Bounds from concavity in the attractive Hubbard model on a chain with four-rings and five sites per cell at n = 1

Spin-½ electrons move on an infinite one-dimensional lattice with sites A, B, C, D and E in each cell. Each cell's bonds, with the far end's cell offset in brackets, are of three types:
  α: A–B, A–D
  β: B–C, B–E, C–D, D–E
  γ: E–C(1)
Coordination numbers are 2 for A, and 3 for B, C, D and E.

  H = −Σ_bonds t T_ij + Σ_sites (U/2) q_i²,

with T_ij = Σ_σ (c†_iσ c_jσ + h.c.) and q_i = n_i − 1. Here t = 1 and U = −8. There is n = 1 electron per site, and e is the ground-state energy per site. What do energy bounds at other values of U prove about w = ⟨∂H/∂U⟩ per site, in any ground state at U = −8?

Bounds on e and w are rounded outwards (lower ones down, upper ones up), and a tiny safety margin can shift even round values. Gaps come from the printed numbers.

Here w = 0.1⟨q_i² on A⟩ + 0.2⟨q_i² on B and D⟩ + 0.2⟨q_i² on C and E⟩, averaged over equivalent terms. The ground state at U = −8 is a trial state at any other U, so e(U) ≤ e(−8) + (U + 8)w. A lower bound at a larger U therefore limits w from below, and one at a smaller U from above.

Lower bounds come from Anderson's argument. In a symmetry-averaged state equivalent terms have equal means, so one cell of H has the same mean as any cluster operator h with the same total coefficient for each type of term. That mean is at least the lowest level of h over all particle numbers. The equivalent sites are B ~ D and C ~ E. The coefficients are optimized on the sites A0 B0 E0 C1, and then on A0 B0 C0 D0 E0 B1 C1 D1, there with T_ij and S_i·S_j allowed on further pairs (S_i the spin at i), in 7 s a point. Sites are named by position, so B1 is site B of cell 1. Upper bounds are from matrix-product states of bond dimension up to 56. The gap between the two is given relative to the energy that the upper bound gains over uncorrelated sites, filled at random so as to minimize just the on-site terms.

At U = −8, with sites numbered from 1 as listed, the coefficients on four sites round to
  h = −2 T_12 − 4 T_23 − T_34 − 4 q_1² − 8 q_2² − 8.12 q_3² + 0.12 q_4².
With 0, 1, 2, … electrons the lowest levels are about −20.00, −20.28, −23.81, −23.949, −23.953, −23.949, −23.81, −20.28, −20.00. The proved minimum gives e ≥ −23.9532/5 ≥ −4.7907. A separate certificate, not shown, has less rounded coefficients, and its own minimum over all particle numbers gives −4.7906.

At U = −16, the coefficients on four sites round to
  h = −2 T_12 − 4 T_23 − T_34 − 8 q_1² − 16 q_2² − 16.05 q_3² + 0.05 q_4².
The levels are about −40.00, −40.12, −42.16, −42.215, −42.216, −42.215, −42.16, −40.12, −40.00. The proved minimum gives e ≥ −42.2158/5 ≥ −8.4432.

The table's other lower bounds, including all those on 8 sites, come from separate certificates that are not shown. Unless stated otherwise, what follows uses the better lower bound in each row.
U | lower bound, 4 sites | lower bound, 8 sites | upper bound | uncorrelated sites | gap
−32 | −16.2296 | −16.1139 | – | – | –
−24 | −12.3032 | −12.1510 | – | – | –
−16 | −8.4432 | −8.2230 | −8.2168 | −8.0000 | 2.9%
−12 | −6.5715 | −6.2913 | – | – | –
−8 | −4.7906 | −4.4143 | −4.3975 | −4.0000 | 4.2%
−6 | −3.9632 | −3.5181 | – | – | –
−4 | −3.2060 | −2.6742 | −2.6415 | −2.0000 | 5.1%
−2 | −2.5503 | −1.9109 | – | – | –
0 | −2.0001 | −1.2710 | – | – | –

The chords from U = −8 are:
  to −32: w ≤ (−4.3975 + 16.1139)/24 ≤ 0.489
  to −24: w ≤ (−4.3975 + 12.1510)/16 ≤ 0.485
  to −16: w ≤ (−4.3975 + 8.2230)/8 ≤ 0.479
  to −12: w ≤ (−4.3975 + 6.2913)/4 ≤ 0.474
  to −6: w ≥ (−3.5181 + 4.3975)/2 ≥ 0.439
  to −4: w ≥ (−2.6742 + 4.3975)/4 ≥ 0.430
  to −2: w ≥ (−1.9109 + 4.3975)/6 ≥ 0.414
  to 0: w ≥ (−1.2710 + 4.3975)/8 ≥ 0.390
So 0.439 ≤ w ≤ 0.474, from U = −6 and −12. The trial state has 0.460 (uncertified). With four sites the range is 0.307 to 0.494.

At U = −16 the best chords go to −12 and −24: w ≥ (−6.2913 + 8.2168)/4 ≥ 0.481 and w ≤ (−8.2168 + 12.1510)/8 ≤ 0.492, against 0.487 in the trial state.
At U = −4 the best chords go to −2 and −6: w ≥ (−1.9109 + 2.6415)/2 ≥ 0.365 and w ≤ (−2.6415 + 3.5181)/2 ≤ 0.439, against 0.408 in the trial state.
Thus w falls by at least 0.042 from U = −16 to −4. Concavity also fills in the table: e(−7) is at least the average of −4.4143 and −3.5181, so at least −3.9662, and at most −4.3975 + 1 × (0.474) ≤ −3.9235.